Free energy of the three-state Potts ferromagnet on the square lattice with two types of bond

The infinite square lattice has sites A and B in each cell (x,y). With a bare letter meaning cell 0, the bonds of type 1 are the translates of A–A(0,1), A–B and A–B(−1,0); those of type 2 are the translates of B–B(0,1). Each site has one of the colours a, b, c, and δᵢⱼ is 1 for equal colours and 0 otherwise. The Boltzmann weight has a factor (3/2)^δᵢⱼ for each bond of type 1 and 10^δᵢⱼ for each bond of type 2. Z sums these weights on a box of N sites with free boundaries. Bound p = lim (ln Z)/N, which is −βf per site.

Bounds are rounded outwards (lower ones down, upper ones up). Gaps and percentages come from the printed numbers.

Give the states a, b, c independent probabilities (1/5, 3/5, 1/5) on A; (1/101, 99/101, 1/101) on B. By Gibbs–Bogoliubov, p is at least any state's entropy plus its mean log weight, here 0.5306 + 0.8121 ln(3/2) + 0.4805 ln 10, so p ≥ 1.9662.

Order the sites by y, then x, then letter, and write the weight as a product of one factor W per site, which depends on that site and on a few earlier ones, its shield. Summing over the last site turns its W into a number R(shield), and so on backwards, so each site multiplies Z by between min R and max R. Moving a positive factor from some sites in one W to their translates in another leaves p unchanged, and can make R more even. Each site is numbered 0, and its shield 1, 2, … is the first k of its list.
A: B(−1,0), A(0,−1), B(0,−1), A(1,−1), B(1,−1), A(−1,0), B(−2,0), A(2,−1)
B: A, B(0,−1), A(1,−1), B(1,−1), B(−1,0), A(2,−1), B(2,−1), A(−1,0)
Shield states are listed up to permuting the colours.

With nothing moved, only the sites that interact with site 0 matter.
A: W = (3/2)^(δ₀₁ + δ₀₂), so R(aa) = 9/4 + 2 = 17/4, R(ab) = 2×3/2 + 1 = 4.
B: W = (3/2)^δ₀₁ · 10^δ₀₂, so R(aa) = 15 + 2 = 17, R(ab) = 3/2 + 10 + 1 = 25/2.
Hence 4 × 25/2 ≤ e^(2p) ≤ 17/4 × 17, and 1.956 ≤ p ≤ 2.141.

At k = 3, move factors from 1,2 of A to 0,3 of B; 2,3 of A to 1,0 of B; 1,2 of B to 0,3 of A and 2,3 of B to 1,0 of A.
A: W = (3/2)^(δ₀₁ + δ₀₂) · (14/15)^δ₁₂ · (18/19)^(−δ₀₁ + δ₂₃) · (17/12)^δ₀₃, so R(aaa) = 119/40 + 2×84/95 = 721/152, R(aab) = 133/60 + 119/90 + 14/15 = 161/36, R(aba) = 323/144 + 3/2 + 1 = 683/144, R(abb) = 3/2 + 153/76 + 18/19 = 339/76, R(abc) = 19/12 + 3/2 + 17/12 = 9/2.
B: W = (3/2)^δ₀₁ · 10^δ₀₂ · (15/14)^δ₀₃ · (19/18)^(δ₀₁ − δ₂₃) · (12/17)^δ₁₂, so R(aaa) = 11.34 + 2×0.67 = 12.68, R(aab) = 11.176 + 0.756 + 0.706 ≈ 12.64, R(aba) = 1.70 + 10.00 + 1 = 12.70, R(abb) = 1.50 + 10.15 + 0.95 = 12.60, R(abc) = 1.58 + 10.00 + 1.07 = 12.65.
Hence, rounding outwards, 339/76 × 12.59 ≤ e^(2p) ≤ 721/152 × 12.70, and 2.014 ≤ p ≤ 2.050.

At k = 5, move factors from 1,2 of A to 0,3 of B; 1,3 of A to 0,4 of B; 2,3 of A to 1,0 of B; 1,2 of B to 0,3 of A; 2,3 of B to 1,0 of A and 2,4 of B to 5,0 of B.
A: W = (3/2)^(δ₀₁ + δ₀₂) · (27/29)^δ₁₂ · (18/19)^(δ₁₃ + δ₂₃) · (27/19)^δ₀₃ · (35/33)^δ₀₁. The 41 sums run from R(abbaa) = 1.5072 + 2.0194 + 0.9474 = 4.474 to R(abcaa) = 1.591 + 1.500 + 1.421 = 4.512.
B: W = (3/2)^δ₀₁ · 10^δ₀₂ · (29/27)^δ₀₃ · (19/18)^(δ₀₁ + δ₀₄) · (19/27)^δ₁₂ · (33/35)^δ₂₃ · (28/27)^(δ₀₅ − δ₂₄). The 41 sums run from R(abbcc) = 1.49 + 10.13 + 1.03 = 12.65 to R(aaaaa) = 11.91 + 2×0.64 = 13.19.
Hence, rounding outwards, 4.473 × 12.65 ≤ e^(2p) ≤ 4.512 × 13.19, and 2.017 ≤ p ≤ 2.044.

Next, arbitrary moved factors are optimized for each side separately, the lower one by a local search. The upper bound is then the Markov entropy decomposition, which replaces the entropy per site by that of a site given its shield. Gaps are relative to Δ = p − 1.6851, the gain over uniformly random states, which is 0.344 at the midpoint of the best bounds.
k | shield states | p ≥ | p ≤ | gap/Δ | time
2 | 4 | 1.985 | 2.141 | 45% | 0.09 s
3 | 10 | 2.017 | 2.049 | 9.3% | 0.09 s
4 | 28 | 2.019 | 2.043 | 7.0% | 0.2 s
5 | 82 | 2.0276 | 2.0307 | 0.90% | 0.2 s
6 | 244 | 2.0277 | 2.0305 | 0.81% | 0.3 s
7 | 730 | 2.0280 | 2.0301 | 0.61% | 3 s
8 | 2,188 | 2.0282 | 2.0300 | 0.52% | 14 s

Adding B(1,−1) for A and B(−1,0) for B at k = 5 divides the gap by 7.7, while adding A(−1,0) for A and A(2,−1) for B at k = 6 removes 9.7% of it. The Bethe approximation, 2.0230, lies 1.5% of Δ below the best lower bound. At k = 6, the upper bound is 2.141 with nothing moved, no better with one-site factors, 2.0333 with pairs, 2.0306 with triples and 2.0305 with four-site factors, as with all factors.

The local distribution that attains the k = 8 upper bound has, uncertified, ⟨δᵢⱼ⟩ = 0.472 on type 1 and ⟨δᵢⱼ⟩ = 0.842 on type 2, against 0.541 and 0.961 in the product state. With the weight 10^(δᵢⱼ) changed to w^(δᵢⱼ), w = 25/3 gives p ≤ 1.9545 and w = 12 gives p ≤ 2.1079. As p is convex in ln w, with slope (1/2)⟨δᵢⱼ⟩ on type 2, chords to p ≥ 2.0282 prove 0.808 ≤ ⟨δᵢⱼ⟩ ≤ 0.875, averaged over bonds of type 2.